The vorticity at which a superconducting disc nucleates in a non-uniform field

The linearized Ginzburg–Landau operator H = (−i∇ − A)² − 6r² acts on the continuum disc r < 1, with ∂ψ/∂r = 0 at r = 1. The field is B = 6 − 8r², plus a line of 2/3 flux quanta at the centre, where ψ vanishes, so A_φ = (2/3)/r + 3r − 2r³. Which angular factor e^(imφ) has the lowest level E, and what is E?

Bounds are rounded outwards (lower ones down, upper ones up). Gaps come from the printed numbers.

The enclosed flux is Φ = 2/3 + 3r² − 2r⁴ quanta, and sector m has the potential (m − Φ)²/r² − 6r². Since 2/3 ≤ Φ ≤ 43/24, any m < 0 or m > 2 has a higher potential everywhere than the nearer of those two, and can't be lowest. Put x = r² and write the radial function as r^|m − 2/3| f(x). For f > 0 obeying the boundary conditions, a sector's lowest level lies within the range of Hf/f (Barta). When its numerator and denominator are expanded in x^j(1 − x)^(n − j), with n the larger degree, Hf/f is a weighted mean of the ratios of their coefficients. Numerical solutions suggest separating the sectors at −1.9.

m = 1: Hf = [−12x f″ − 16f′ − (6 − 13x + 36x² − 12x³)f]/3, with f′(1) = −(1/6)f(1).
  f = 12 + 3x² − 4x³ + x⁴, f′ = 6x − 12x² + 4x³,
  Hf/f = (−72 − 12x + 30x² − x³ − 166x⁴ + 193x⁵ − 84x⁶ + 12x⁷)/(36 + 9x² − 12x³ + 3x⁴).
The ratios are −72/36 ≈ −2.00, −516/252 ≈ −2.05, −1554/765 ≈ −2.03, −2551/1293 ≈ −1.97, −2630/1305 ≈ −2.02, −1703/783 ≈ −2.17, −626/258 ≈ −2.43, −100/36 ≈ −2.78, all below −1.9.

m = 0: Hf = [−12x f″ − 20f′ + (12 + x − 36x² + 12x³)f]/3, with f′(1) = −(1/3)f(1).
  f = 4 − x, f′ = −1,
  Hf/f = (68 − 8x − 145x² + 84x³ − 12x⁴)/(12 − 3x).
The ratios are 68/12 ≈ 5.67, 264/45 ≈ 5.87, 239/63 ≈ 3.79, 42/39 ≈ 1.08, −13/9 ≈ −1.44, all above −1.9.

m = 2: Hf = [−12x f″ − 28f′ − (24 − 25x + 36x² − 12x³)f]/3, with f′(1) = −(2/3)f(1).
  f = 33 − 23x + 16x² − 11x³ + 3x⁴, f′ = −23 + 32x − 33x² + 12x³,
  Hf/f = (−148 + 97x − 431x² + 1120x³ − 1199x⁴ + 663x⁵ − 240x⁶ + 36x⁷)/(99 − 69x + 48x² − 33x³ + 9x⁴).
The ratios are −148/99 ≈ −1.49, −939/624 ≈ −1.50, −2957/1713 ≈ −1.73, −4760/2637 ≈ −1.81, −4269/2442 ≈ −1.75, −2177/1353 ≈ −1.61, −640/414 ≈ −1.55, −102/54 ≈ −1.89, all above −1.9.

So the ground state has m = 1. Polynomials fitted to flatten Hf/f about the numerical energies, checked exactly, for it and for m = 2, which lies about 0.527 higher:
degree | E ≥ | E ≤ | m = 2 level ≥ | ≤ | E's gap/splitting | seconds
3 | −2.35 | −2.06 | −2.00 | −1.40 | 0.55 | 0.01
4 | −2.234 | −2.207 | −1.730 | −1.661 | 0.051 | 0.01
6 | −2.2219 | −2.2207 | −1.6950 | −1.6933 | 0.0023 | 0.02
8 | −2.2213323 | −2.2213291 | −1.694191 | −1.694173 | 6.1e-6 | 0.03

The candidate sectors' lowest levels are about 2.321 (m = 0), −2.221 (m = 1) and −1.694 (m = 2).

The lowest sector as B is scaled, with the flux line fixed:
factor | m | lower | upper
0.3 | 1 | −2.8072 | −2.8071
0.55 | 1 | −2.7747 | −2.7746
0.85 | 1 | −2.4761 | −2.4760
1 | 1 | −2.2214 | −2.2213
1.1 | 1 | −2.0127 | −2.0126